The order of the low levels of two electrons on three charges 2/3 (line, R = 2 bohr)

Two electrons move in the continuum around fixed point charges: X(1), X(2) and X(3) lie on a line in that order, with spacing R, where R = 2. In atomic units Ĥ = h₁ + h₂ + 1/r₁₂, with h = −∇²/2 − (2/3)/r_X(1) − (2/3)/r_X(2) − (2/3)/r_X(3). Energies omit the Coulomb energy among the centres, 2·(4/9)/2 + (4/9)/4 ≈ 0.556. The point group is D∞h, of whose rotations about the z axis only multiples of 45° are used to sort the states. Levels are numbered 1¹Σg⁺, 2¹Σg⁺, … in each sector. How much of their order can be proved?

Bounds are rounded outwards (lower ones down, upper ones up). Gaps come from the printed numbers.

The states of h below −0.097 are counted by the eigenvalues above 1 of its Birman–Schwinger kernel. Expanding that in 1518 Sturmians, with a bound on the rest, shows that eigenvalue number 31 is at most 0.958, so there are only 30: 6×σg + 4×σu + 4×πu + 2×πg + 2×δg + δu + φu. Gaussian orbitals |i⟩ approximate those, and 3×σg + πg + δg + 2×σu + 2×πu more allow for correlation. Bounds on their residuals prove h ≥ Σ eᵢ|i⟩⟨i| − 0.097(1 − P), where P projects on all 43. These are the main ones used below, with their radius about the centre of charge, their mean inverse distance from each kind of centre (which shows where they sit) and their e:

orbital | √⟨r²⟩ | ⟨1/r_X(1)⟩ | ⟨1/r_X(2)⟩ | e
1σg | 1.92 | 0.53 | 0.80 | −0.8555
1σu | 2.80 | 0.57 | 0.44 | −0.5809
1πu | 3.64 | 0.30 | 0.36 | −0.3795
2σg | 4.49 | 0.31 | 0.41 | −0.3400
4σg | 9.1 | 0.15 | 0.19 | −0.1700

Without repulsion a configuration has its bare energy, the sum of its e. A state with an electron outside P is only known to lie above −0.8555 − 0.097 = −0.9525, a ceiling on every bound from these orbitals. Bazley's projection restores part of the repulsion: by Cauchy–Schwarz, 1/r₁₂ is at least the operator that is (Q r₁₂ Q)⁻¹ on a set Q of configurations and 0 elsewhere, so that replacement lowers every level. Here Q holds all 1849 products, and the true Ĥ in the same space gives upper bounds (20 s). Each gap is relative to the level's distance below the one-electron ion at −0.855.

level | leading configuration (uncertified) | its bare energy | lower | upper | gap
1¹Σg⁺ | (1σg)² 86% | −0.8555 − 0.8555 = −1.7110 | −1.276 | −1.265 | 2.7%
1³Σu⁺ | 1σg 1σu 95% | −0.8555 − 0.5809 = −1.4364 | −1.148 | −1.144 | 1.4%
1¹Σu⁺ | 1σg 1σu 72% | −0.8555 − 0.5809 = −1.4364 | −1.031 | −1.020 | 6.7%
1³Πu | 1σg 1πu 80% | −0.8555 − 0.3795 = −1.2350 | −0.983 | −0.981 | 1.6%
1³Σg⁺ | 1σg 2σg 72% | −0.8555 − 0.3400 = −1.1955 | −0.980 | −0.978 | 1.6%
1¹Πu | 1σg 1πu 59% | −0.8555 − 0.3795 = −1.2350 | −0.965 | −0.961 | 3.8%
2¹Σg⁺ | 1σg 4σg 40% | −0.8555 − 0.1700 = −1.0255 | −0.959 | −0.955 | 4.0%

The same calculation puts every other level at −0.953 or above, so exactly 3·1 + 1·2 + 2·3 + 1·6 = 17 states lie lower, counting each level's spin and spatial degeneracy. The proved order is 1¹Σg⁺ < 1³Σu⁺ < 1¹Σu⁺ < 1³Πu < 1³Σg⁺ < 1¹Πu < 2¹Σg⁺. Repulsion puts 1³Σg⁺ below 1¹Πu, although 1σg 2σg starts 0.0395 above 1σg 1πu.

Separate Temple–Lehmann bounds with correlated Gaussians narrow 1¹Σg⁺ to [−1.266904551, −1.266903740], 1³Σu⁺ to [−1.14500016, −1.14499894] and 1¹Σu⁺ to [−1.0221933, −1.0221819].

Where one configuration makes up at least half of both a triplet and a singlet of the same symmetry, the best of these enclosures test Hund's rule. The means are those of the pure configuration in each spin:

configuration | levels | ⟨r₁₂⟩ | ⟨1/r₁₂⟩ | singlet − triplet | lower level
1σg 1σu | 1³Σu⁺, 1¹Σu⁺ | 3.67, 2.54 | 0.314, 0.521 | [0.12280564, 0.12281826] | triplet
1σg 1πu | 1³Πu, 1¹Πu | 4.03, 3.57 | 0.291, 0.364 | [0.016, 0.022] | triplet